Order of two Bloch levels at Γ in a hexagonal lattice with space group P6cc

A particle in the infinite continuum has H = −∇² + V, with

V = −0.3 C₁ + 0.8 C₂ + 0.2 C₃
C₁ = cos x + cos y + cos(x − y)
C₂ = sin 2z
C₃ = [cos(3x − 2y) − cos(3x − y) − cos(2x − 3y) + cos(2x + y) + cos(x − 3y) − cos(x + 2y)] sin z

The coordinates are the phases bᵢ·r of the cell's reciprocal basis, so ∇² = ∂x² + ∂x∂y + ∂y² + 0.5∂z², with energies in units of ħ²b₁²/2m. Reciprocal vectors G = (h, j, l) have integer entries, and |G|² = h² + hj + j² + 0.5l².

At Bloch vector k = (0, 0, 0), sector A is even under (x, y, z) → (−y, −x, z + π), and odd under (−x, −x + y, z + π). Sector B is even under (x − y, −y, z + π), and odd under (−x + y, y, z + π). Bound their lowest levels, E_A and E_B, and Δ = E_B − E_A.

Bounds are rounded outwards (lower ones down, upper ones up), and each term in a sum's upper bound is rounded up. Percentages, and bounds on Δ for this V, come from the printed numbers.

Term by term V ≥ −(0.3×3 + 0.8×1 + 0.2×6) = −2.9, and subdividing the cell proves V ≥ v = −1.71.

Sector A has symmetrized waves of kinetic energy 1, 3, 3, …, of which seven are needed.

function | kinetic energy t | mean square
f₁ = sin x − sin y − sin(x − y) | 1 | 3/2
f₂ = [sin x − sin y − sin(x − y)] sin 2z | 3 | 3/4
f₃ = [sin(2x − y) − sin(x − 2y) − sin(x + y)] sin z | 3.5 | 3/4
f₄ = sin 2x − sin 2y − sin(2x − 2y) | 4 | 3/2
f₅ = [sin(3x − 2y) + sin(3x − y) − sin(2x − 3y) − sin(2x + y) − sin(x − 3y) − sin(x + 2y)] sin z | 7.5 | 3/2
f₆ = [sin(4x − 2y) − sin(2x − 4y) − sin(2x + 2y)] sin z | 12.5 | 3/4
f₇ = [sin(4x − 3y) + sin(4x − y) − sin(3x − 4y) − sin(3x + y) − sin(x − 4y) − sin(x + 3y)] sin z | 13.5 | 3/2

C₁f₁ = −f₁ + (1/2) f₄
C₂f₁ = f₂
C₃f₁ = f₃ − (1/2) f₅ + f₆ − (1/2) f₇
Vf₁ = 0.3 f₁ + 0.8 f₂ + 0.2 f₃ − 0.15 f₄ − 0.1 f₅ + 0.2 f₆ − 0.1 f₇

So f₁ has energy θ = 1 + 0.3 = 1.3, and squared couplings (after normalization) w₂ = 0.8²/2 = 0.32, w₃ = 0.2²/2 = 0.02, w₄ = 0.15² = 0.0225, w₅ = 0.1² = 0.01, w₆ = 0.2²/2 = 0.02 and w₇ = 0.1² = 0.01. Orthogonal to f₁, H ≥ t + v ≥ 3 − 1.71 = 1.29. By the Schur complement, any E below 1.29 with Σ w/(t + v − E) ≤ θ − E is a lower bound. At E = 0.7 the sum is 0.32/0.59 + 0.02/1.09 + 0.0225/1.59 + 0.01/5.09 + 0.02/10.09 + 0.01/11.09 ≤ 0.543 + 0.019 + 0.015 + 0.002 + 0.002 + 0.001 = 0.582, and θ − E = 0.6, so E_A ≥ 0.7. Temple's inequality gives nothing from f₁, since 1.29, the bound on the sector's second level, doesn't exceed θ. V averages 0.3 in f₂, so f₁ + u f₂ has energy (1.3 + 0.8 u + 1.65 u²)/(1 + 0.5 u²), and u = −0.37 gives E_A ≤ 1.16.

Sector B starts at t = 1, 1.5, 1.5, …, of which 15 are needed.

function | t | mean square
g₁ = sin x + sin(x − y) | 1 | 1
g₂ = sin(2x − y) | 3 | 1/2
g₃ = sin(x − 2y) + sin(x + y) | 3 | 1
g₄ = sin x sin 2z + sin(x − y) sin 2z | 3 | 1/2
g₅ = sin(x − 2y) sin z − sin(x + y) sin z | 3.5 | 1/2
g₆ = sin 2x + sin(2x − 2y) | 4 | 1
g₇ = sin 2x sin z − sin(2x − 2y) sin z | 4.5 | 1/2
g₈ = sin 2y sin z | 4.5 | 1/4
g₉ = sin(2x − 3y) sin z − sin(2x + y) sin z | 7.5 | 1/2
g₁₀ = sin(x − 3y) sin z − sin(x + 2y) sin z | 7.5 | 1/2
g₁₁ = sin 3x sin z − sin(3x − 3y) sin z | 9.5 | 1/2
g₁₂ = sin 3y sin z | 9.5 | 1/4
g₁₃ = sin(2x − 4y) sin z − sin(2x + 2y) sin z | 12.5 | 1/2
g₁₄ = sin(4x − 3y) sin z − sin(4x − y) sin z | 13.5 | 1/2
g₁₅ = sin(3x − 4y) sin z − sin(3x + y) sin z | 13.5 | 1/2

C₁g₁ = (1/2) g₁ + g₂ + (1/2) g₃ + (1/2) g₆
C₂g₁ = g₄
C₃g₁ = (1/2) g₅ + (1/2) g₇ + g₈ + (1/2) g₉ + (1/2) g₁₀ + (1/2) g₁₁ + g₁₂ + (1/2) g₁₃ + (1/2) g₁₄ − (1/2) g₁₅
Vg₁ = −0.15 g₁ − 0.3 g₂ − 0.15 g₃ + 0.8 g₄ + 0.1 g₅ − 0.15 g₆ + 0.1 g₇ + 0.2 g₈ + 0.1 g₉ + 0.1 g₁₀ + 0.1 g₁₁ + 0.2 g₁₂ + 0.1 g₁₃ + 0.1 g₁₄ − 0.1 g₁₅

Here θ = 1 − 0.15 = 0.85, and w₂ = 0.3²/2 = 0.045, w₃ = 0.15² = 0.0225, w₄ = 0.8²/2 = 0.32, w₅ = 0.1²/2 = 0.005, w₆ = 0.15² = 0.0225, w₇ = 0.1²/2 = 0.005, w₈ = 0.2²/4 = 0.01, w₉ = 0.1²/2 = 0.005, w₁₀ = 0.1²/2 = 0.005, w₁₁ = 0.1²/2 = 0.005, w₁₂ = 0.2²/4 = 0.01, w₁₃ = 0.1²/2 = 0.005, w₁₄ = 0.1²/2 = 0.005 and w₁₅ = 0.1²/2 = 0.005. E must stay below 1.5 − 1.71 = −0.21. At E = −0.22 the sum is 0.3875/1.51 + 0.005/2.01 + 0.0225/2.51 + 0.015/3.01 + 0.01/6.01 + 0.015/8.01 + 0.005/11.01 + 0.01/12.01 ≤ 0.257 + 0.003 + 0.009 + 0.005 + 0.002 + 0.002 + 0.001 + 0.001 = 0.280, and θ − E = 1.07, so E_B ≥ −0.22. Temple fails, as −0.21 ≤ θ. V averages −0.15 in g₄, so g₁ + u g₄ has energy (0.85 + 0.8 u + 1.425 u²)/(1 + 0.5 u²), and u = −0.37 gives E_B ≤ 0.71.

So far −1.38 ≤ Δ ≤ 0.01, which leaves the order open. Now let P project on a sector's n functions of least kinetic energy, listed above or not. Ritz's upper bound ignores the rest. Schur's lower bound keeps the couplings to them, but lowers V to −1.71 among them. Aronszajn's lowers W = V + 1.71 ≥ 0 to WP(PWP)⁻¹PW, and also bounds the second level, which Temple's inequality needs.

sector | n | Ritz (upper) | Schur | Aronszajn | Temple | (upper − best lower)/splitting | time
A | 1 | 1.30 | 0.71 | 0.79 | no bound | 107% | 3 ms
A | 3 | 1.152 | 1.097 | 1.099 | 1.005 | 11% | 3 ms
A | 8 | 1.1329 | 1.1258 | 1.1259 | 1.1048 | 1.5% | 4 ms
A | 18 | 1.1300 | 1.1267 | 1.1267 | 1.1130 | 0.69% | 5 ms
A | 40 | 1.127265 | 1.127211 | 1.127212 | 1.126831 | 0.011% | 8 ms
A | 88 | 1.12721704 | 1.12721666 | 1.12721666 | 1.12721070 | 8.0×10⁻⁵% | 21 ms
B | 1 | 0.85 | −0.22 | −0.22 | no bound | 224% | 3 ms
B | 5 | 0.85 | 0.39 | 0.47 | no bound | 80% | 4 ms
B | 11 | 0.673 | 0.636 | 0.639 | 0.060 | 7.1% | 5 ms
B | 26 | 0.6560 | 0.6492 | 0.6493 | 0.4263 | 1.4% | 9 ms
B | 60 | 0.6517 | 0.6503 | 0.6503 | 0.5858 | 0.29% | 18 ms
B | 133 | 0.650488 | 0.650477 | 0.650477 | 0.649580 | 0.0023% | 56 ms
B | 184 | 0.6504797 | 0.6504780 | 0.6504780 | 0.6503018 | 0.00036% | 0.1 s

Hence −0.47673904 ≤ Δ ≤ −0.47673696, and B is lower. Among all the levels at this k (uncertified), E_A is band 12 and E_B is shared by bands 3 and 4.

First-order perturbation theory gives Δ = −0.45. Second order gives 1.3 − 0.32/2 − 0.02/2.5 − 0.0225/3 − 0.01/6.5 − 0.02/11.5 − 0.01/12.5 ≈ 1.1204 for A, which is provably too low, by about 1.4% of |Δ|. For B it gives 0.85 − 0.3875/2 − 0.005/2.5 − 0.0225/3 − 0.015/3.5 − 0.01/6.5 − 0.015/8.5 − 0.005/11.5 − 0.01/12.5 ≈ 0.6379, which is provably too low, by about 2.6% of |Δ|.

By Hellmann–Feynman, ⟨C⟩ is a level's slope in that term's amplitude. The means in the converged states are uncertified, and the last column is proved.

term | mean in f₁ | in state A | in g₁ | in state B | Δ without the term
C₁ | −1 | −0.93 | 1/2 | 0.77 | [0.00135, 0.00136]
C₂ | 0 | −0.35 | 0 | −0.35 | [−0.478, −0.477]
C₃ | 0 | −0.14 | 0 | −0.08 | [−0.484, −0.483]

Removing C₁ reverses the order.